28 bosons on Haldane's sphere at 2l = 11 with V₀ repulsion

N = 28 bosons share the 12 orbitals of one Landau level on a sphere, a finite shell with l = 11/2. That is one flux quantum below the value 2l = (1/2) N − 2 of the Read–Rezayi ν = 2 state. With n_m the number of pairs of angular momentum 2l − m (m even), and Haldane's pseudopotentials V_m as coefficients,
H = n₀.
Bound the ground-state energy E.

Bounds are rounded outwards (lower ones down, upper ones up), and the certificate's constant down. Gaps come from the printed numbers, and the shares of the excess are rounded to sum to 100%.

The 6 numbers n_m ≥ 0 sum to 378. Spread evenly over the pair states they give 111.46, the mean energy of all 1.7×10⁹ states. The occupations 4 0 0 0 14 0 0 0 0 0 10 0 of the L_z orbitals give E ≤ 68.80. An unrestricted condensate (0.1 s) gives E ≤ 72.58. Gaps to the best upper bound are given as shares of the 42.66 gained below that mean.

Minimizing ⟨H⟩ over mean n_m, under conditions that every state obeys, bounds E from below. The rank-k density multipole has the square G_k = 28 + 2 Σ R_k(m) n_m ≥ 0, where the 6j symbol in R_k(m) = 12(−1)^m{11/2 11/2 11−m; 11/2 11/2 k} makes it a polynomial in x = (11 − m)(12 − m)/71.5 − 1: R₁ = x, R₂ = (429 x² + 6 x − 143)/280.
The G_k with k ≤ 1 leave the bound at the trivial 0.
With G₁ and G₂ alone, the minimum 11.23 has n₀ ≈ 11.239, n₂ = 2435/9 and n₁₀ ≈ 96.21, where R₂ ≈ 0.604, −0.403, 0.916 and G₁ = G₂ = 0. Dually, with rounded multipliers, every V_m ≥ 0.0765 + 0.6548 R₁ + 0.6111 R₂, and Σ R_k n_m ≥ −14, so E ≥ 378·0.0765 − 14·1.2659 ≥ 11.19.
With G₁, …, G₃ alone, the minimum 50.84 has n₀ ≈ 50.84, n₂ ≈ 172.73, n₆ ≈ 106.43 and n₈ ≈ 47.99, where R₃ ≈ 0.363, −0.393, 0.408, −0.167 and G₁ = G₂ = G₃ = 0. Dually, again with rounded multipliers, every V_m ≥ 0.1812 + 0.4910 R₁ + 0.5095 R₂ + 0.2629 R₃, so E ≥ 378·0.1812 − 14·1.2634 ≥ 50.80.
With G₁, …, G₄ alone, the minimum 52.15 has n₀ ≈ 52.15, n₂ ≈ 167.50, n₄ ≈ 1.16, n₆ ≈ 131.70 and n₁₀ = 994/39, where R₄ ≈ 0.181, 0.055, 0.276, −0.390, 0.720 and G₁ = G₂ = G₃ = G₄ = 0.
Each row gives the bound, and the multipole that its minimum violates most, both from unrounded n_m.
conditions | E ≥ | gap | worst multipole | time
G_k, k ≤ 1 | 0.00 | 161% | G₂ = −296 | <1 ms
G_k, k ≤ 2 | 11.23 | 135% | G₃ = −336 | <1 ms
G_k, k ≤ 3 | 50.84 | 42% | G₄ = −34 | <1 ms
G_k, k ≤ 4 | 52.15 | 39% | all ≥ 0 | <1 ms

A rounded certificate for the full linear program subtracts
0.2302 G₁ + 0.2376 G₂ + 0.1564 G₃ + 0.0584 G₄
from H, leaving the constant −19.11280 and pair energies ≥ 0.18837. So E ≥ 378·0.18837 − 19.11280 ≥ 52.09. The best trial state's excess of 16.71 over that sits, by unrounded values, in G₂ (32%), G₃ (27%), G₁ (25%), G₄ (11%) and n₈ (5%). The unrounded certificate, which isn't printed, proves the stronger 52.15.

In all, 52.15 ≤ E ≤ 68.80, with the lower bound from the unrounded certificate.

The mean n_m at each optimum, and the structure factor from all the unrounded n_m (uncertified):
m | x | spread evenly | linear program | best trial
0 | 0.85 | 111.46 | 52.15 | 68.79
2 | 0.26 | 92.08 | 167.50 | 135.36
4 | −0.22 | 72.69 | 1.16 | 50.14
6 | −0.58 | 53.31 | 131.70 | 63.96
8 | −0.83 | 33.92 | 0 | 56.67
10 | −0.97 | 14.54 | 25.49 | 3.08
G_k/28 for k = 1, …, 11, linear program: 0, 0, 0, 0, 5.01, 9.66, 0.56, 0.44, 5.36, 3.19, 3.25.
Best trial: 0.65, 0.81, 1.02, 1.08, 5.67, 3.78, 3.79, 2.65, 2.22, 4.38, 3.02.

Adding ⟨H⟩ ≤ 68.8 and extremizing each quantity proves that every ground state has 85.34 ≤ ⟨n₂⟩ ≤ 179.64, ⟨G₅⟩ ≤ 208.57 and G₁ ≤ 71.3. As L(L + 1) = 35.75 G₁, its angular momentum is L ≤ 49, out of a possible 154.